A two-dimensional donor with Rashba coupling, in a Zeeman field

In effective atomic units, H = ½p² + ½(σ_xp_y − σ_yp_x) − 2σ_z − 1/r, with Pauli matrices σ. Enclose E, the lowest level with J_z = L_z + σ_z/2 = −1/2, in the 2D continuum.

Bounds, including intermediate ones, are rounded outwards (lower ones down, upper ones up), and each ε up to which W ≥ 0 is proved is rounded down. Gaps and percentages come from the printed numbers.

Without the attraction, H₀ has the lowest band ½p² − √((½p_y)² + (½p_x)² + 2²). At its minimum the spin lies along the field, and the energy is E₀ = −2.

Absorbing the coupling into a matrix gauge field costs at most (0.25 + 0.25)/2, so the diamagnetic inequality gives E ≥ −2 − 0.25 − 2 = −4.25. Giving 0.445p² to the attraction puts its lowest level in this sector, n = 1/2, at −2/0.89. Then the band of H₀ − 0.445p² starts at −0.5²/0.22 − 0.11·2²/0.5 ≥ −2.0164. Together, E ≥ −4.2636. From above, the trial function e^(−λr) with n, m, spin = 1/2, 0, ↓ has ⟨H⟩ = 0.5λ² − 2λ + 2, and λ = 2 gives E ≤ 0.

To prove E ≥ ε, show that H − ε has no negative eigenvalue. For a share t of the kinetic energy, write H − ε = [t(p² + λ²)/2 − 1/r] + W. The bracket is diagonal in the Sturmians, which are Coulomb functions with the common exponent λ and ⟨1/r⟩ = 1. Its entries are tλn − 1, with n = radial nodes + |m| + ½, so only the first few are negative. If W ≥ 0, then W ≥ WP(PWP)⁻¹PW for any projector P (Aronszajn), and with P on a few Sturmians that leaves a finite matrix. For one function φ, with w = ⟨s, Wφ⟩ on each Sturmian s, the determinant changes sign, so that one negative eigenvalue is lifted, if ⟨φ, Wφ⟩ + Σw²/(tλn − 1) < 0. Sturmians left out of a table have w = 0.

Take t = 0.9, λ = 1.2 and ε = −2.7. Then the band of H₀ − 0.45p² starts at −0.5²/0.2 − 0.1·2²/0.5 = −2.05. That is at least ε + tλ²/2 = −2.052, so W ≥ 0. For the single Sturmian φ with n, m, spin = 1/2, 0, ↓,
  Wφ = [0.06/r + 1.98 + ½(σ_xp_y − σ_yp_x) − 2σ_z]φ.
The table has each operator's element between s and φ at λ = 1. By scaling, w is their sum with the weights 1.98/1.2 = 1.65, 0.5 and −2/1.2 ≈ −1.6667, plus 0.06 for s = φ.
s (n, m, spin) | overlap | σ_xp_y − σ_yp_x | σ_z | w | tλn − 1 | w²/(tλn − 1)
1/2, 0, ↓ | 1/2 | 0 | −1/2 | 1.718 | −0.46 | −6.416
3/2, 0, ↓ | −1/2 | 0 | 1/2 | −1.658 | 0.62 | 4.434
3/2, −1, ↑ | 0 | −√2/2 | 0 | −0.3536 | 0.62 | 0.2017
The last column and ⟨φ, Wφ⟩ = 1.718 add up to −0.062 < 0. That lifts the bracket's only negative entry, so E ≥ −2.7.

Now P takes all Sturmians with n ≤ N. The upper bound is Rayleigh–Ritz's in the same shells, with its own λ, and both are checked in interval arithmetic.
N | functions | λ | t | lower | upper | gap/binding | seconds, given λ
1/2 | 1 | 1.2 | 0.9 | −2.70 | 0.0 | 9.6 | 0.009
3/2 | 3 | 0.9 | 0.85 | −2.345 | −2.2769 | 0.24 | 0.009
5/2 | 5 | 0.8 | 0.88 | −2.2894 | −2.2795 | 0.035 | 0.009
9/2 | 9 | 1.2 | 0.39 | −2.28178 | −2.281583 | 7.0e-4 | 0.009
13/2 | 13 | 1.2 | 0.39 | −2.2816533 | −2.28165015 | 1.1e-5 | 0.009
19/2 | 19 | 1.2 | 0.39 | −2.2816509587 | −2.2816509489 | 3.5e-8 | 0.009
The binding energy obeys 0.2816509489 ≤ E₀ − E ≤ 0.2816509587, and relative gaps use its lower end. The earlier lower bounds fall short of the best upper one by 699% (diamagnetic inequality), 704% (shared kinetic energy) and 149% (one-function projection).

Perturbation theory from −2 adds 2 at first order, and −0.25 (|m| = 1) at second order. Its total, −0.25, is above the best upper bound by 721% of the binding energy.

At N = 13/2 and λ = 1.2, a small t leaves more Sturmians with tλn < 1, and a large t makes W ≥ 0 fail sooner:
t | 1/(tλ) | W ≥ 0 is proved up to ε = | lower
0.04 | 20.8 | −2.0288 | none found
0.1 | 8.33 | −2.0720 | none found
0.2 | 4.17 | −2.1440 | −2.281662
0.39 | 2.14 | −2.2808 | −2.2816533
0.69 | 1.21 | −2.4968 | −2.497

The best Ritz function's moments (uncertified), with the first trial's in brackets, are ⟨1/r⟩ ≈ 0.672 (4.00), ⟨r⟩ ≈ 2.31 (0.500), ⟨σ_xp_y − σ_yp_x⟩ ≈ −0.301 (0) and ⟨σ_z⟩ ≈ 0.935 (−1.00). The weights of abs(m) = 0 and 1 are 0.0324 and 0.9676.

Other levels, bounded the same way:
sector | level | lower | upper | level − E ≥ | ≤
J_z = 1/2 | 1 | −4.10948 | −4.10947 | −1.82783 | −1.82781
J_z = 3/2 | 1 | −2.25031 | −2.25028 | 0.03134 | 0.03138
J_z = −3/2 | 1 | −2.09186 | −2.09185 | 0.18979 | 0.18981

The sector's lowest level of H + gσ_z is concave in g, and its slope is the mean ⟨σ_z⟩. So the chords between lower bounds at ±g and E ≤ −2.2816509489 enclose that mean.
g | lower at g | lower at −g | mean ≥ | ≤
0.6 | −1.7755747304 | −2.8580033728 | 0.84 | 0.97
0.06 | −2.2258075251 | −2.3379899712 | 0.9307 | 0.9390
0.006 | −2.2760428338 | −2.2872640230 | 0.93468 | 0.93552